Two electrons in an elliptic quantum dot

Two electrons in a trap with frequencies 1 and 1.2 have the relative Hamiltonian H = p² + ¼[x² + 1.44y²] + λ/r on ℝ², in oscillator units, with λ = 20. E₁ ≤ E₂ ≤ … are its triplet levels that are even in x and odd in y.

Bounds, including ρ, are rounded outwards (lower ones down, upper ones up). Gaps come from the printed numbers.

At λ = 0, the levels (i + ½) + 1.2(j + ½), with i even and j odd, begin with 2.3 at (0, 1), 4.3 at (2, 1), 4.7 at (0, 3), 6.3 at (4, 1), 6.7 at (2, 3), 7.1 at (0, 5), 8.3 at (6, 1), 8.7 at (4, 3), 9.1 at (2, 5), 9.5 at (0, 7), 10.3 at (8, 1), 10.7 at (6, 3), 11.1 at (4, 5), 11.5 at (2, 7), 11.9 at (0, 9), 12.3 at (10, 1) and 12.7 at (8, 3). The tangent 20/r ≥ 30/3.44 − 10r²/3.44³ takes 0.98262 off each squared trap frequency, leaving modes 0.1318 and 0.6763. So E₁ ≥ 9.801 from 8.7209 + 0.5 × 0.1318 + 1.5 × 0.6763 and E₂ ≥ 10.064 from 8.7209 + 2.5 × 0.1318 + 1.5 × 0.6763.

Trial functions are rᵏ sin lθ exp(−0.275r²), with θ the angle from the x axis and |l| ≤ k ≤ D. H sends rᵏ to (l² − k²)rᵏ⁻² + λrᵏ⁻¹ + (1.1k + 1.1)rᵏ + (0.0575 − 0.11 cos²θ)rᵏ⁺², and between l = 1, 3 and 5, cos²θ has diagonal 1/4, 1/2, 1/2 and couplings 1/4 and 1/4.

Levels rise with λ, and if Eₙ₊₁ ≥ ρ, a state with mean η < ρ and variance σ² proves Eₙ ≥ η − σ²/(ρ − η). So start from E₁₇ ≥ 12.7, and raise λ while the Ritz value of E₁₆ (D = 28) stays under that.
λ | Ritz values just below η | η − σ²/(ρ − η) | from here on
1 | 10.99, 11.39, 11.81, 12.30 | 12.5871 − (4.4×10⁻¹⁷)/(12.7 − 12.5871) | E₁₆ ≥ 12.587
1.5 | 10.76, 11.14, 11.54, 11.97 | 12.5077 − (3.8×10⁻²⁰)/(12.587 − 12.5077) | E₁₅ ≥ 12.507
3 | 10.80, 11.19, 11.57, 11.97 | 12.4260 − (1.1×10⁻¹⁹)/(12.507 − 12.4260) | E₁₄ ≥ 12.425
4 | 10.43, 11.22, 11.47, 11.85 | 12.2596 − (9.9×10⁻¹⁹)/(12.425 − 12.2596) | E₁₃ ≥ 12.259
5 | 10.26, 10.75, 11.62, 11.75 | 12.1264 − (2.0×10⁻¹⁸)/(12.259 − 12.1264) | E₁₂ ≥ 12.126
6 | 10.15, 10.56, 11.07, 11.98 | 12.0473 − (8.8×10⁻¹⁹)/(12.126 − 12.0473) | E₁₁ ≥ 12.047
6 | 9.80, 10.15, 10.56, 11.07 | 11.9798 − (5.4×10⁻¹⁹)/(12.047 − 11.9798) | E₁₀ ≥ 11.979
8.5 | 9.69, 10.76, 10.86, 11.30 | 11.8727 − (5.4×10⁻²²)/(11.979 − 11.8727) | E₉ ≥ 11.872
10 | 9.56, 10.18, 11.23, 11.35 | 11.7420 − (2.4×10⁻²¹)/(11.872 − 11.7420) | E₈ ≥ 11.741
11 | 9.59, 9.85, 10.51, 11.50 | 11.68801 − (1.56×10⁻²¹)/(11.741 − 11.68801) | E₇ ≥ 11.688
11.5 | 8.56, 9.77, 10.00, 10.67 | 11.6336 − (1.4×10⁻²⁰)/(11.688 − 11.6336) | E₆ ≥ 11.633
14 | 8.62, 9.37, 10.60, 10.74 | 11.4635 − (2.5×10⁻²³)/(11.633 − 11.4635) | E₅ ≥ 11.463
16 | 9.28, 10.00, 11.20 | 11.3510 − (3.7×10⁻²³)/(11.463 − 11.3510) | E₄ ≥ 11.35
16 | 9.28, 10.00 | 11.1979 − (7.2×10⁻²³)/(11.35 − 11.1979) | E₃ ≥ 11.197
19.5 | 10.38 | 11.0731 − (1.8×10⁻²⁴)/(11.197 − 11.0731) | E₂ ≥ 11.073

At λ = 20, take ρ = 11.073. The same inequality, Temple's, now bounds E₁ from the unrounded η and σ². E₁'s gap is relative to its Coulomb shift 8.23.
D | functions | E₁ | σ² for E₁ | gap | time
4 | 6 | [8.68, 10.65] | 0.83 | 24% | 7 ms
6 | 12 | [10.468, 10.537] | 0.037 | 0.84% | 8 ms
8 | 20 | [10.5297, 10.5313] | 0.00081 | 0.019% | 10 ms
12 | 42 | [10.53118675, 10.53118694] | 9.9×10⁻⁸ | 2.3×10⁻⁶% | 20 ms
16 | 72 | [10.531186927, 10.531186928] | 5.3×10⁻¹² | 1.2×10⁻⁸% | 40 ms
Neither 4.3 nor 10.064 could have served as Temple's ρ for E₁. E₁'s trial state has weights 0.6985, 0.2861, 0.0151, 0.0003 in l = 1, 3, 5, 7, and under 0.0001 in each other l.